A particle in a wavy disc with the harmonics 2 and 4

A hard wall follows (ρ cos t, ρ sin t), with ρ = 1 + 0.15 cos 2t + 0.1 cos 4t. Bound the lowest eigenvalue λ of the continuum −∇² inside.

Bounds, including those on the sums u and v, are rounded outwards (lower ones down, upper ones up). Percentages come from the printed bounds.

The area is 1.01625π, so Faber–Krahn gives λ ≥ 5.690. In polar coordinates, these two sums solve −∇²ψ = k²ψ exactly, for k = 2.45 and 2.52:

u = J₀(2.45r) + 0.35 J₂(2.45r) cos 2θ + 1.8 J₄(2.45r) cos 4θ − 11 J₆(2.45r) cos 6θ
v = J₀(2.52r) + 0.34 J₂(2.52r) cos 2θ + 1.6 J₄(2.52r) cos 4θ − 9.3 J₆(2.52r) cos 6θ

Along the part of the wall that symmetry doesn't repeat, with each term rounded to three decimals and left out if that gives zero:

t | r | u on the wall | v on the wall
0° | 1.250 | −0.281 + 0.170 + 0.253 − 0.140 = 0.002 | −0.307 + 0.165 + 0.244 − 0.137 = −0.035
7.5° | 1.231 | −0.266 + 0.164 + 0.209 − 0.091 = 0.016 | −0.293 + 0.160 + 0.202 − 0.090 = −0.021
15° | 1.180 | −0.221 + 0.146 + 0.106 = 0.031 | −0.251 + 0.143 + 0.103 = −0.005
22.5° | 1.106 | −0.147 + 0.116 + 0.051 = 0.020 | −0.180 + 0.115 + 0.050 = −0.015
30° | 1.025 | −0.054 + 0.078 − 0.067 + 0.048 = 0.005 | −0.089 + 0.078 − 0.066 + 0.047 = −0.030
37.5° | 0.952 | 0.038 + 0.038 − 0.091 + 0.022 = 0.007 | 0.003 + 0.038 − 0.089 + 0.022 = −0.026
45° | 0.900 | 0.108 − 0.086 = 0.022 | 0.073 − 0.085 = −0.012
52.5° | 0.875 | 0.142 − 0.035 − 0.068 − 0.014 = 0.025 | 0.108 − 0.035 − 0.066 − 0.014 = −0.007
60° | 0.875 | 0.142 − 0.067 − 0.039 − 0.020 = 0.016 | 0.108 − 0.067 − 0.038 − 0.019 = −0.016
67.5° | 0.894 | 0.116 − 0.097 − 0.016 = 0.003 | 0.081 − 0.097 − 0.016 = −0.032
75° | 0.920 | 0.080 − 0.123 + 0.047 = 0.004 | 0.046 − 0.123 + 0.046 = −0.031
82.5° | 0.942 | 0.052 − 0.140 + 0.088 + 0.021 = 0.021 | 0.017 − 0.140 + 0.086 + 0.021 = −0.016
90° | 0.950 | 0.041 − 0.147 + 0.104 + 0.031 = 0.029 | 0.006 − 0.146 + 0.102 + 0.031 = −0.007

A fine grid with a bound on the second derivative proves u ≥ 0.0010 and v ≤ −0.0048 on the whole wall. As v(0) = 1, a nodal domain of v lies inside, so λ ≤ 2.52² = 6.3504. If u were negative somewhere inside, that nodal domain would have the level 2.45², and so by Faber–Krahn an area of at least 0.9634π. For r ≤ 0.25, |Jₘ(x)| ≤ (x/2)ᵐ/m! gives u ≥ J₀(0.6125) − 0.018 > 0. The remaining area 0.95375π is too small. So u is positive, and by Barta λ ≥ 2.45² = 6.0025. Linear programs for the coefficients, which must leave a margin for the gaps in the grid, give:

highest order | lower | upper | gap/upper | time
0 | 3.70 | 7.61 | 51% | 0.1 s
2 | 5.03 | 7.15 | 30% | 0.3 s
4 | 5.73 | 6.64 | 14% | 0.3 s
8 | 6.03 | 6.28 | 4.0% | 0.4 s
14 | 6.125 | 6.184 | 0.95% | 0.7 s
22 | 6.146 | 6.163 | 0.28% | 1.0 s
34 | 6.147 | 6.161 | 0.23% | 1.3 s

The best lower bound, 6.147, beats Faber–Krahn by 8.0%.